Certifying the spin gap of a sawtooth ring of 5 triangles in the attractive Hubbard model

The 10 sites have one orbital each, and the 15 bonds are 1–2–3–4–5, 1–5, 1–6, 1–7, 2–6, 2–8, 3–8, 3–9, 4–9, 4–10, 5–7 and 5–10. The Hamiltonian is H = −t Σ hᵢⱼ + U Σ nᵢ↑nᵢ↓, where hᵢⱼ = Σσ (c†ᵢσ cⱼσ + h.c.) hops along a bond. Here t = 1 and U = −2, so energies are in units of t.

For nine electrons in this finite lattice model, E(S) is the lowest energy with total spin S. Which spin lies lowest, and by how much?

Bounds are rounded outwards (lower ones down, upper ones up). Gaps and percentages come from the rounded numbers.

The one-electron levels are −3.236, −1.956 (twice), −0.209 (twice), 1.236, 1.338 (twice) and 1.827 (twice), so nine free electrons leave an open shell, with three in the two orbitals at −0.209. The table has the first four of the five possible spins.

S | multiplets | free electrons | E(S) ≤ (Lanczos vector)
1/2 | 27,720 | −14.92 | −19.481
3/2 | 19,800 | −13.48 | −17.307
5/2 | 4,950 | −10.18 | −13.294
7/2 | 440 | −6.89 | −8.481

The trial states suggest Δ = E(3/2) − E(1/2) ≈ 2.174, but a positive lower bound on Δ needs a lower bound on E(3/2) above −19.481. We minimize ⟨H⟩ over moments for which ⟨A†B⟩ is a positive semidefinite matrix, and verify the dual solution in interval arithmetic. The sector enters as ⟨A†Z⟩ = 0 for Z = Σnᵢ − 9 and the total Sᶻ − S and S⁺, which annihilate a multiplet's top state. Moments are averaged over the 10 permutations of the sites that preserve H. Rung 0 draws A and B from 1, cᵢσ, nᵢ, nᵢ↑nᵢ↓, cᵢ↑cᵢ↓ and the spins Sᵢ, and each later rung adds a family, all together with adjoints, spin-rotated images and i ↔ j.

rung | added | moments | seconds | E(1/2) ≥ | E(3/2) ≥ | Δ ≥ | Δ ≤
0 | – | 85 and 85 | 0.1 | −22.925 | −19.480 | 0.001 | 5.618
1 | nᵢ↓cᵢ↑ on the 10 sites | 119 and 119 | 0.1 | −20.083 | −17.799 | 1.682 | 2.776
2 | c†ⱼ↓cᵢ↑cᵢ↓ on the 15 bonds | 302 and 302 | 0.5 | −19.984 | −17.622 | 1.859 | 2.677
3 | nᵢcⱼ↑ on the 15 bonds | 589 and 589 | 1.6 | −19.742 | −17.464 | 2.017 | 2.435
4 | c†c and cc on all 45 pairs (the D, Q and G conditions) | 1282 and 1282 | 21 | −19.607 | −17.389 | 2.092 | 2.300
5 | c†ₖ↓cᵢ↑cᵢ↓ on the 20 pairs i, k two bonds apart | 1775 and 1775 | 33 | −19.571 | −17.371 | 2.110 | 2.264
6 | nᵢcₖ↑ on the 20 pairs i, k two bonds apart | 2264 and 2264 | 46 | −19.554 | −17.354 | 2.127 | 2.247
7 | Sᶻᵢcⱼ↑ + S⁻ᵢcⱼ↓ on the 15 bonds | 2923 and 2923 | 91 | −19.541 | −17.343 | 2.138 | 2.234

Rung 0 is the first to prove Δ > 0, and the last bracket is 4.4% as wide as the expected gap. For the other spins, rung 0 without the condition on S⁺ gives E(S) ≥ −14.185 for all S ≥ 5/2. So the ground state is a doublet, and these bounds put every other spin at least 2.138 higher. The differences of each rung's two lower bounds, 2.284, 2.362, 2.278, 2.218, 2.200, 2.200 and 2.198 from rung 1 on, are only estimates. At rung 5, a rotation-invariant mixture with only ⟨S²⟩ ≥ 15/4 has 806 moments and gives E(3/2) ≥ −18.524, a loss of 1.153. Keeping Sᶻ = 3/2 but dropping the condition on S⁺ gives −17.371, with no loss at these digits.

Some uncertified moments at rung 7, beside the symmetry-averaged trial states', are:

moment | S = 1/2, optimum | S = 1/2, trial | S = 3/2, optimum | S = 3/2, trial
⟨Sᶻ₁⟩ | 0.028 | 0.026 | 0.085 | 0.082
⟨Sᶻ₆⟩ | 0.072 | 0.074 | 0.215 | 0.218
⟨h₁₂⟩ | 0.753 | 0.750 | 0.847 | 0.854
⟨h₁₆⟩ | 1.053 | 1.063 | 0.878 | 0.880
electrons per orbital at −1.956 | 1.959 | 1.962 | 1.943 | 1.953
electrons per orbital at −0.209 | 1.431 | 1.447 | 1.015 | 1.008
electrons per orbital at 1.236 | 0.073 | 0.057 | 0.916 | 0.977
electrons per orbital at 1.338 | 0.065 | 0.055 | 0.072 | 0.040
electrons per orbital at 1.827 | 0.022 | 0.020 | 0.024 | 0.021

For other values of U the first rungs give these lower bounds on Δ.

U | E(1/2) ≤ | E(3/2) ≤ | difference | rung 1 | rung 2 | rung 3 | rung 4 | rung 5 | rung 6
−8 | −38.449 | −32.552 | 5.897 | 3.925 | 4.523 | 5.189 | 5.285 | 5.312 | 5.361
1 | −13.068 | −11.889 | 1.179 | 1.029 | 1.085 | 1.123 | 1.156 | 1.162 | 1.165
2 | −11.495 | −10.523 | 0.972 | 0.492 | 0.639 | 0.753 | 0.872 | 0.888 | 0.899
4 | −9.142 | −8.443 | 0.699 | −0.362 | −0.163 | 0.097 | 0.351 | 0.378 | 0.394
8 | −6.682 | −6.227 | 0.455 | −1.007 | −0.842 | −0.482 | −0.175 | −0.136 | −0.115
16 | −4.987 | −4.688 | 0.299 | −1.092 | −0.985 | −0.611 | −0.327 | −0.283 | −0.245